N-representability conditions along a potential curve: starting from two Al–H σ bonds and one empty orbital of alane

We compare three geometries.
A. Alane (AlH₃, SMILES [AlH3]). Bond lengths in Å: Al–H3, Al–H4 1.55.
B. Alane, with its Al–H4 bond stretched from 1.55 to 1.75 Å. Bond lengths in Å: Al–H3 1.55.
C. Alane, with its Al–H4 bond stretched from 1.55 to 3.25 Å. Bond lengths in Å: Al–H3 1.55.

We keep 4 electrons in 5 atom-centred combinations of RHF/6-31G orbitals, and freeze the other 12. They are 1 = sp(Al→H3), 2 = s(H3), 3 = sp(Al→H4), 4 = s(H4), 5 = p(Al).

H = Σ h_pq E_pq + ½ Σ (pq|rs)(E_pq E_rs − δ_qr E_ps), where E_pq = a_p†a_q + b_p†b_q, and a and b annihilate up and down electrons. Our bounds are for this finite model, defined by these rounded integrals, with h_pq = h_qp, (pq|rs) = (qp|rs) = (rs|pq) and all others zero. Repulsion integrals under 3 were replaced by their mean field. All energies are in millihartree. H leaves out the nuclear repulsion and the frozen electrons' energy, which change with the geometry, so only the gaps can be compared between geometries. Each integral is given at A/B/C.
h11 = −1096/−1077/−1008, h22 = −1290/−1279/−1219, h33 = −1096/−1101/−969, h44 = −1290/−1226/−957, h55 = −1023/−1004/−907, h12 = −280/−282/−284, h13 = −141/−133/−106, h14 = 7/8/8, h23 = 7/11/31, h24 = −11/−11/1, h34 = −280/−225/−38
(11|11) = 376/378/390, (11|22) = 356/356/360, (11|33) = 314/313/295, (11|44) = 249/233/154, (11|55) = 304/305/308, (22|22) = 801/802/804, (22|33) = 249/246/234, (22|44) = 192/181/129, (22|55) = 251/251/252, (33|33) = 376/383/341, (33|44) = 356/337/213, (33|55) = 304/303/279, (44|44) = 801/760/597, (44|55) = 251/236/156, (55|55) = 312/312/312
(12|12) = 11/11/11, (13|13) = 40/38/35, (14|14) = 4/4/0, (15|15) = 40/41/44, (23|23) = 4/4/4, (34|34) = 11/10/6, (35|35) = 40/38/26
(11|12) = 17/17/18, (11|13) = 24/23/18, (11|14) = 4/3/0, (11|23) = −6/−6/−7, (11|34) = 0/−5/−15, (22|12) = 5/4/3, (22|13) = 21/18/5, (22|14) = 5/5/3, (22|23) = −25/−25/−24, (22|24) = 0/0/−6, (22|34) = −8/−9/−13, (33|13) = 25/24/24, (33|14) = −6/−6/−5, (33|23) = 4/4/4, (33|34) = 17/13/−5, (44|12) = −8/−7/−4, (44|13) = 21/18/10, (44|14) = −25/−20/−5, (44|23) = 5/5/4, (44|34) = 5/0/−7, (55|12) = 3/3/4, (55|13) = 15/14/10, (55|34) = 3/0/−8
(12|13) = 3/3/0, (13|14) = −4/−4/−6, (13|23) = −4/−4/0, (13|34) = 3/0/0, (15|35) = 20/19/14

We want one set of conditions that bounds the energy E of the lowest singlet well at all three geometries. Which are needed where? The variational 2-RDM (two-electron reduced density matrix) lower bound, or bootstrap, is a semidefinite program. Its unknowns are the one- and two-body moments (expectation values), and it minimizes ⟨H⟩ under conditions that the true state meets. The moments that it finds, the minimizer, need not be those of any state. They can be taken real, and averaged over spin rotations and the changes of orbitals' signs that leave H unchanged. We start with the sum rules ⟨N⟩ = 4, ⟨E_pq N⟩ = 4⟨E_pq⟩ and ⟨S²⟩ = 0, and with ⟨O†O⟩ ≥ 0 for every O that removes two electrons (the P condition), adds two (Q) or moves one (G). At each step we try further conditions, going on to larger ones, up to a limit, if none gains much. We shortlist them by their results, and from that list keep the cheapest that lowers the largest gap at least half as much as the best.

For orbital 1, say, α1 = a1†a1, β1 = b1†b1, α1′ = 1 − α1, n1 = E11, q1 = n1 − 1, S1 is its spin, and s1 and d1 project on single and double occupation. Numbers are computed in floating point unless they are called proved. Proved bounds are rounded outwards. Unproved energies and gains can be off by 1 in their last digit, as we round them so that they add up. Working uses the printed numbers, an expectation value given without working uses the unrounded moments, and a 0 may be a small number rounded.

The upper bounds come from trial states. Their main configurations are given as the number of electrons in each orbital, with their weights rounded down.
At A, the lowest singlet eigenvector is at −3971.550, with 11110 34.4%, 11020 16.0%, 02110 16.0%, 11200 7.9%, 20110 7.9%, 02020 7.6%.
At B, the lowest singlet eigenvector is at −3845.672, with 11110 35.7%, 02110 16.5%, 11020 14.9%, 20110 8.2%, 11200 7.7%, 02020 6.9%.
At C, the lowest singlet eigenvector is at −3300.657, with 11110 47.1%, 02110 20.3%, 20110 11.6%, 11020 8.5%, 02020 3.4%, 11200 2.4%.

Step 1. P, Q and G leave gaps of 0.917, 0.884 and 1.422.

We look at A. We show a few of the moments, rounded, in units of 10⁻⁴. We mostly pick ones that differ a lot from the trial state's, or that a test below depends on.
moment | meaning | trial state | minimizer
n5 | electrons in p(Al) | 23 | 49
S1·S3 | spin correlation of sp(Al→H3) and sp(Al→H4) | 28 | 91
S1·S4 | spin correlation of sp(Al→H3) and s(H4) | −41 | −101
S2·S3 | spin correlation of s(H3) and sp(Al→H4) | −41 | −101
S2·S4 | spin correlation of s(H3) and s(H4) | 0 | 56
E51² | a pair from sp(Al→H3) to p(Al) | −136 | −195
E51E53 | electrons from sp(Al→H3) to p(Al) and from sp(Al→H4) to p(Al) | −157 | −230
Against the trial state, the minimizer changes the terms of H that move no electrons by −0.78. Among the others, it saves most on moving two electrons from sp(Al→H3) and sp(Al→H4) to p(Al) (−0.29), then a pair from sp(Al→H3) to p(Al) (−0.24), then a pair from sp(Al→H4) to p(Al) (−0.24).

We look at B.
moment | meaning | trial state | minimizer
S1·S3 | spin correlation of sp(Al→H3) and sp(Al→H4) | 23 | 83
S2·S4 | spin correlation of s(H3) and s(H4) | −12 | 40
E43n4 | an electron from sp(Al→H4) to s(H4), times electrons in s(H4) | 5573 | 5560
E43n5 | an electron from sp(Al→H4) to s(H4), times electrons in p(Al) | 11 | −14
E51E53 | electrons from sp(Al→H3) to p(Al) and from sp(Al→H4) to p(Al) | −166 | −243
Against the trial state, the minimizer changes the terms of H that move no electrons by −0.67. Among the others, it saves most on moving two electrons from sp(Al→H3) and sp(Al→H4) to p(Al) (−0.29), then a pair from sp(Al→H3) to p(Al) (−0.25), then a pair from sp(Al→H4) to p(Al) (−0.24).

To find the numbered tests, we scan thousands of simple inequalities at the minimizer, and pick a few that it breaks, favouring short ones with a large estimated gain.

Erdahl's T1 condition is ⟨O†O + OO†⟩ ≥ 0 for any sum O of products of three annihilators. The three-body terms cancel.
(1) This tests the amplitude for moving an electron from sp(Al→H4) to s(H4) with the T1 operators u = a4b4a5, v = b3a4a5 and w = b2a3a5, writing (u,v) for ⟨u†v + vu†⟩.
(u,u) = ⟨α4β4α5 + α4′β4′α5′⟩ = ⟨½ − ½ q4 − ½ s4 + ½ q4n5⟩ = 5000 − ½(1229) − ½(6135) + ½(−20) = 1308
(v,v) = ⟨β3α4α5 + β3′α4′α5′⟩ = ⟨¼ − ¼ q3 − ¼ q4 + ¼ q3q4 + ¼ q3n5 + ¼ q4n5 − ⅓ S3·S4 − ⅓ S3·S5 + ⅓ S4·S5⟩ = 2500 − ¼(−1252) − ¼(1229) + ¼(−3837) + ¼(−34) + ¼(−20) − ⅓(−4545) − ⅓(0) + ⅓(−1) ≈ 3048
(w,w) = ⟨β2α3α5 + β2′α3′α5′⟩ = ⟨¼ − ¼ q2 − ¼ q3 + ¼ q2q3 + ¼ q2n5 + ¼ q3n5 − ⅓ S2·S3 − ⅓ S2·S5 + ⅓ S3·S5⟩ = 2500 − ¼(1358) − ¼(−1252) + ¼(−180) + ¼(−20) + ¼(−34) − ⅓(−96) − ⅓(1) + ⅓(0) ≈ 2447
(u,v) = ⟨b4†b3 − b4†b3α4 − b4†b3α5⟩ = ⟨½ E43 − ½ E43n4 − ⅓ E43n5 − ⅙ E53E45⟩ = ½(9556) − ½(5560) − ⅓(−14) − ⅙(8) ≈ 2001
(u,w) = ⟨−a4†b4†b2a3⟩ = ⟨−½ E42E43⟩ = −½(−234) = 117
(v,w) = ⟨a4†b3†b2a3⟩ = ⟨⅙ E42 + ⅙ E42q3 + ⅓ E32E43⟩ = ⅙(−759) + ⅙(67) + ⅓(493) = 49
For O = 20u − 13v − w, (O,O) = 400(1308) + 169(3048) + 2447 − 520(2001) − 40(117) + 26(49) = −3167, which is impossible. The trial state gives 1895.

We look at C.
moment | meaning | trial state | minimizer
d5 | p(Al) doubly occupied | 17 | 47
S1·S3 | spin correlation of sp(Al→H3) and sp(Al→H4) | 28 | 131
S2·S4 | spin correlation of s(H3) and s(H4) | −72 | 8
S4·S5 | spin correlation of s(H4) and p(Al) | 0 | −23
E51² | a pair from sp(Al→H3) to p(Al) | −209 | −349
Against the trial state, the minimizer changes the terms of H that move no electrons by −0.98. Among the others, it saves most on moving a pair from sp(Al→H3) to p(Al) (−0.62), then an electron from sp(Al→H3) to sp(Al→H4) (−0.61), then two electrons from sp(Al→H3) and sp(Al→H4) to p(Al) (−0.38).

(2) The spin of p(Al) can't pair fully with s(H3) and s(H4) at once. They have spin j ≤ 1, and its product with a spin ½ is at least −(j + 1)/2. So S5·(S2 + S4) ≥ −s5.
⟨s5 + S2·S5 + S4·S5⟩ = 13 + 4 + (−23) = −6, which is impossible. The trial state gives 0.

(3) The spin of s(H4) can couple to p(Al) only while that holds one electron, and S4·S5 is −¾ in a singlet and ¼ in a triplet. So S4·S5 ≥ −¾ s5.
⟨¾ s5 + S4·S5⟩ = ¾(13) + (−23) = −13.25, which is impossible. The trial state gives 0.

T2 is like T1, but for products of a creator followed by two annihilators. T2′ extends T2 by letting each of its two squares add its own single annihilators, on any of the same orbitals, to O. Braces limit O to some orbitals. Three sets in braces give the orbitals for each of O's three factors. Doublet or quartet limits O to that spin. We can ask that a few orbitals have a positive reduced density matrix, with only the electron numbers and spins that the other orbitals can complete. Its higher moments are new unknowns, shared with any other condition on those orbitals.
A condition's cost is its number of Lagrange multipliers: one for an equation or inequality, and r(r + 1)/2 for each spin block with r rows, which makes 1000 for P, Q and G. Its gain is the rise in the bound when we add it and solve again.
To search for good orbitals for a type of condition, we estimate the gains of many choices at one geometry, solve with up to three of the most promising, and list the best at that geometry. Other candidates may just take the orbitals of a numbered test. In all we solve with 16 conditions, and list 10.
condition | cost | gain at A | gain at B | gain at C | largest gap
(3) alone | 1 | 0.000 | 0.002 | 0.116 | 1.306
(1) with any coefficients | 6 | 0.049 | 0.059 | 0.131 | 1.291
doublet T1 on {4}{5}{3,4} | 6 | 0.061 | 0.070 | 0.218 | 1.204
density matrix of {4,5} | 15 | 0.000 | 0.002 | 0.116 | 1.306
(2) for every choice of orbitals | 30 | 0.001 | 0.003 | 0.056 | 1.366
T1 on {3,4,5} | 37 | 0.068 | 0.080 | 0.233 | 1.189
T2 on {4,5} | 39 | 0.000 | 0.002 | 0.116 | 1.306
T2′ on {1,5} | 81 | 0.000 | 0.002 | 0.000 | 1.422
T2′ on {4,5} | 81 | 0.000 | 0.002 | 0.116 | 1.306
density matrix of {2,4,5} | 91 | 0.068 | 0.060 | 0.137 | 1.285
We keep doublet T1 on {4}{5}{3,4}, and the gaps become 0.856, 0.814 and 1.204.

Step 2. The largest gap is at C.
moment | meaning | trial state | minimizer
d5 | p(Al) doubly occupied | 17 | 34
S1·S3 | spin correlation of sp(Al→H3) and sp(Al→H4) | 28 | 142
S2·S4 | spin correlation of s(H3) and s(H4) | −72 | 28
S4·S5 | spin correlation of s(H4) and p(Al) | 0 | −19
E51² | a pair from sp(Al→H3) to p(Al) | −209 | −334

(4) W = S4·S5 − S1·S5 vanishes unless p(Al) has an unpaired electron. If only orbital 4 has one too, W ≥ −¾, and if only 1 has, W ≥ −¼. If both have, W is 0 in the quartet and ±½√3 in the doublets. So, rounding down, W ≥ −⅞ s5.
⟨⅞ s5 + S4·S5 − S1·S5⟩ = ⅞(14) + (−19) − 5 = −11.75, which is impossible. The trial state gives 0.

(5) The spin of p(Al) can't pair fully with sp(Al→H4) and s(H4) at once. They have spin j ≤ 1. So S5·(S3 + S4) ≥ −s5.
⟨s5 + S3·S5 + S4·S5⟩ = 14 + 1 + (−19) = −4, which is impossible. The trial state gives 0.

We solve with 17 conditions, and list 9.
condition | cost | gain at A | gain at B | gain at C | largest gap
(4) alone | 1 | 0.000 | 0.000 | 0.069 | 1.135
(5) for every choice of orbitals | 30 | 0.000 | 0.000 | 0.022 | 1.182
T2 on {1,2} | 39 | 0.000 | 0.000 | 0.000 | 1.204
T2 on {4,5} | 39 | 0.000 | 0.000 | 0.061 | 1.143
doublet T1 on {5}{2,4}{1,2,3,4} | 78 | 0.229 | 0.222 | 0.166 | 1.038
doublet T1 on {5}{2,3}{1,2,3,4} | 78 | 0.172 | 0.158 | 0.202 | 1.002
density matrix of {3,4,5} | 91 | 0.071 | 0.077 | 0.183 | 1.021
density matrix of {1,2,3} | 91 | 0.359 | 0.335 | 0.697 | 0.507
density matrix of {1,4,5} | 91 | 0.000 | 0.001 | 0.073 | 1.131
We keep the density matrix of {1,2,3}, and the gaps become 0.497, 0.479 and 0.507.

Step 3. The largest gap is at C. The unit is now 10⁻⁵.
moment | meaning | trial state | minimizer
d5 | p(Al) doubly occupied | 169 | 299
n5 | electrons in p(Al) | 339 | 676
S1·S5 | spin correlation of sp(Al→H3) and p(Al) | 0 | 33
S4·S5 | spin correlation of s(H4) and p(Al) | 0 | −156
E51² | a pair from sp(Al→H3) to p(Al) | −2087 | −2755

(6) The spin of sp(Al→H3) can couple to p(Al) only while that holds one electron. So S1·S5 ≤ ¼ s5.
⟨¼ s5 − S1·S5⟩ = ¼(78) − 33 = −13.5, which is impossible. The trial state gives 0.

(7) W = S4·S5 − S3·S5 vanishes unless p(Al) has an unpaired electron. If only orbital 4 has one too, W ≥ −¾, and if only 3 has, W ≥ −¼. If both have, W is 0 in the quartet and ±½√3 in the doublets. So, rounding down, W ≥ −⅞ s5.
⟨⅞ s5 + S4·S5 − S3·S5⟩ = ⅞(78) + (−156) − 36 ≈ −124, which is impossible. The trial state gives 0.

We solve with 19 conditions, and list 9.
condition | cost | gain at A | gain at B | gain at C | largest gap
(7) alone | 1 | 0.000 | 0.000 | 0.070 | 0.497
(6) alone | 1 | 0.000 | 0.000 | 0.009 | 0.498
T1 on {1,2} | 3 | 0.000 | 0.000 | 0.000 | 0.507
density matrix of {1,5} | 15 | 0.000 | 0.000 | 0.009 | 0.498
T1 on {1,2,5} | 37 | 0.089 | 0.089 | 0.077 | 0.430
doublet T1 on {5}{1,2,3}{1,2,3} | 45 | 0.115 | 0.117 | 0.169 | 0.382
(7) for every choice of orbitals | 60 | 0.000 | 0.000 | 0.096 | 0.497
T2′ on {1,2} | 81 | 0.000 | 0.000 | 0.000 | 0.507
density matrix of {1,3,5} | 91 | 0.187 | 0.186 | 0.139 | 0.368
We keep T1 on {1,2,5}, and the gaps become 0.408, 0.390 and 0.430.

Step 4. The largest gap is at C. The unit is now 10⁻⁴.
moment | meaning | trial state | minimizer
d5 | p(Al) doubly occupied | 17 | 26
n5 | electrons in p(Al) | 34 | 60
S4·S5 | spin correlation of s(H4) and p(Al) | 0 | −14
E31 | an electron from sp(Al→H3) to sp(Al→H4) | 1374 | 1381
E51² | a pair from sp(Al→H3) to p(Al) | −209 | −261

(8) The spin of p(Al) can't pair fully with sp(Al→H3) and s(H4) at once. They have spin j ≤ 1. So S5·(S1 + S4) ≥ −s5.
⟨s5 + S1·S5 + S4·S5⟩ = 7 + 2 + (−14) = −5, which is impossible. The trial state gives 0.

(9) W = 2 S4·S5 + S2·S5 vanishes unless p(Al) has an unpaired electron. If only orbital 4 has one too, W ≥ −3/2, and if only 2 has, W ≥ −¾. If both have, W is ¾ in the quartet and −¾ ± ½√3 in the doublets. So, rounding down, W ≥ −(13/8) s5.
⟨(13/8) s5 + 2 S4·S5 + S2·S5⟩ = (13/8)(7) + 2(−14) + 3 ≈ −13.6, which is impossible. The trial state gives 0.

We solve with 32 conditions, and list 12.
condition | cost | gain at A | gain at B | gain at C | largest gap
(8) alone | 1 | 0.000 | 0.000 | 0.011 | 0.419
(9) alone | 1 | 0.000 | 0.000 | 0.082 | 0.408
T1 on {1,3,4} | 37 | 0.013 | 0.017 | 0.059 | 0.395
T2 on {2,5} | 39 | 0.001 | 0.000 | 0.000 | 0.430
T1 on {5}{2,3}{1,2,3} | 42 | 0.024 | 0.025 | 0.068 | 0.384
T2′ on {4,5} | 81 | 0.000 | 0.000 | 0.082 | 0.408
density matrix of {3,4,5} | 91 | 0.077 | 0.082 | 0.127 | 0.331
doublet T1 on {2,3}{2,4}{1,2,4} | 91 | 0.054 | 0.052 | 0.070 | 0.360
T1 on {5}{2,4}{1,2,3,4} | 93 | 0.120 | 0.120 | 0.084 | 0.346
quartet T2 on {1,2,3}†{1,3,4}{2,3,4} | 171 | 0.241 | 0.231 | 0.256 | 0.174
T1 on {1,2,3,4} | 220 | 0.096 | 0.086 | 0.110 | 0.320
doublet T1 on {2,4}{4,5}{1,2,3,5} | 253 | 0.120 | 0.120 | 0.108 | 0.322
We keep quartet T2 on {1,2,3}†{1,3,4}{2,3,4}, and the gaps become 0.167, 0.159 and 0.174.

Step 5. The largest gap is at C. The unit is now 10⁻⁵.
moment | meaning | trial state | minimizer
n5 | electrons in p(Al) | 339 | 469
S2·S3 | spin correlation of s(H3) and sp(Al→H4) | −463 | −539
S4·S5 | spin correlation of s(H4) and p(Al) | 0 | −51
E31 | an electron from sp(Al→H3) to sp(Al→H4) | 13735 | 13775
E51² | a pair from sp(Al→H3) to p(Al) | −2087 | −2282

We solve with 14 conditions, and list 5.
condition | cost | gain at A | gain at B | gain at C | largest gap
T1 on {5}{2,4}{3,4} | 34 | 0.011 | 0.011 | 0.006 | 0.168
T2 on {1,2} | 39 | 0.000 | 0.000 | 0.000 | 0.174
doublet T1 on {5}{2,4}{1,2,3,4} | 78 | 0.070 | 0.068 | 0.031 | 0.143
T2′ on {1,2} | 81 | 0.000 | 0.000 | 0.000 | 0.174
density matrix of {1,3,4} | 91 | 0.072 | 0.066 | 0.086 | 0.095
We keep the density matrix of {1,3,4}, and the gaps become 0.095, 0.093 and 0.088.

The non-parallelity error, the largest gap less the smallest, has gone from 0.538 to 0.007. For comparison, P, Q and G would leave 0.068, 0.063 and 0.152 with all of T1 at a cost of 875, or 0.003, 0.003 and 0.005 with all of T2′ at a cost of 10455.

For the conditions that we kept, the Lagrange multipliers write H as a constant plus terms with nonnegative expectation values (a sum-of-squares certificate, too long to print). Rounding them and the trial states, checking in exact arithmetic and rounding the result outwards proves −3971.646 ≤ E(A) ≤ −3971.550, −3845.765 ≤ E(B) ≤ −3845.672 and −3300.746 ≤ E(C) ≤ −3300.657.
Evaluating the certificate in the trial state shows where the remaining gap at A is, rounded so as to add up: 0.009 in P, 0.024 in Q, 0.010 in G, 0.028 in doublet T1 on {4}{5}{3,4}, 0.004 in the density matrix of {1,2,3}, 0.005 in T1 on {1,2,5}, 0.011 in quartet T2 on {1,2,3}†{1,3,4}{2,3,4} and 0.004 in the density matrix of {1,3,4}.